Ground state of 13 particles with the Coulomb repulsion 1/r on a ring torus

13 identical classical particles lie on the torus (ρ − 1.25)² + z² = 1 (ρ is the distance from the z axis). Each of the 78 pairs adds v = 1/r, with r the straight-line distance. Enclose the lowest energy E₀ over all configurations.

Bounds are rounded outwards (lower ones down, upper ones up). Gaps come from the printed bounds, and shares of the gap are rounded so that they add up.

The tangent in r² at r = 3.31 gives v ≥ 0.45317 − 0.013788r² (rounded outwards). All points lie in a ball of squared radius 5.0625, so Σ_pairs r² ≤ 855.5625, and E₀ ≥ 23.55. A regular 13-gon at ρ = 2.25 has the distances 1.077, 2.091, 2.984, 3.703, 4.208, 4.467. Unrounded, they give v = 0.9286, 0.4782, 0.3351, 0.2700, 0.2377, 0.2239, so E₀ ≤ 32.16.

The best of 600 numerical descents (point group Cs), with its particles grouped by place on the meridian, and with distances and energies from the unrounded positions:
particles | ρ | z | azimuths φ (°) | nearest r | Σv within
5 | 1.89 to 1.99 | 0.67 to 0.77 | 32 125 219 278 333 | 1.54 to 1.61 | 3.67108
2 | 2.213 | 0.271 | 83 168 | 1.519 | 0.33408
6 | 1.89 to 2.08 | −0.76 to −0.56 | 0 52 125 198 250 305 | 1.52 to 1.64 | 5.61347
Pairs between rows add 3.89653 (1 with 2), 11.75041 (1 with 3), 4.58744 (2 with 3). The total, verified and rounded up, gives E₀ ≤ 29.854.

Let K(x, x′) = Σ_m K_m(s, s′) cos m(φ − φ′), s being the place on the meridian. If each K_m is a positive semidefinite form in a few functions of s, then Σ_ij K, with i = j included, is a sum of squares. Subtracting it and sharing the one-body terms among the pairs gives E₀ ≥ 78 min [v − 2K(x, x′) + W(x) + W(x′)] with W = −K(x, x)/12. With functions adapted to the trial configuration above, a semidefinite program picks K at sampled positions, and the minimum is then bounded rigorously on small cells that cover all positions. Its dual, the relaxed optimum, is a pair distribution that no configuration need have. The table gives its (uncertified) particle count and mean z in zones cut midway between the rows above. Gaps are relative to 13a|v′(a)| = 8.33, with a = 1.56 the median nearest distance.
functions for m = 0, 1, … | relaxed optimum | lower bound | gap | seconds
4 1 1 | 0.03 at 0.69, 6.48 at 0.28, 6.49 at −0.3 | 26.78 | 37% | 5.2
4 3 2 1 | 0.96 at 0.62, 6.57 at 0.23, 5.47 at −0.38 | 28.74 | 13% | 5.8
6 5 3 3 2 1 | 6.47 at 0.63, 0.02 at 0.25, 6.51 at −0.63 | 29.736 | 1.4% | 7.1
10 7 5 4 4 3 2 2 1 | 6.49 at 0.65, 0.01 at 0.25, 6.5 at −0.65 | 29.797 | 0.68% | 7.9
12 11 9 7 6 5 5 4 3 2 2 1 | 6.49 at 0.65, 0.01 at 0.25, 6.5 at −0.65 | 29.801 | 0.64% | 14

A harmonic costs nothing on a thin ring where its own sum vanishes. On the trial's largest row, the unrounded angles give Σ_ij cos m(φ − φ′) = 0.32, 0.11, 0.13, 1.41, 3.44, 17.15, 12.77, 0.91, 5.08, 3.97, 1.42 for m = 1 to 11. Of the best kernel's gap of 0.053 (with shares from unrounded values), 20% is the trial's Σ_ij K, led by m = 2 (11%). Passing from sampled positions to whole cells loses 8%, and the rest is pairs above the minimum.

In all, 29.801 ≤ E₀ ≤ 29.854, a gap of 0.64% against the tangent's 76%.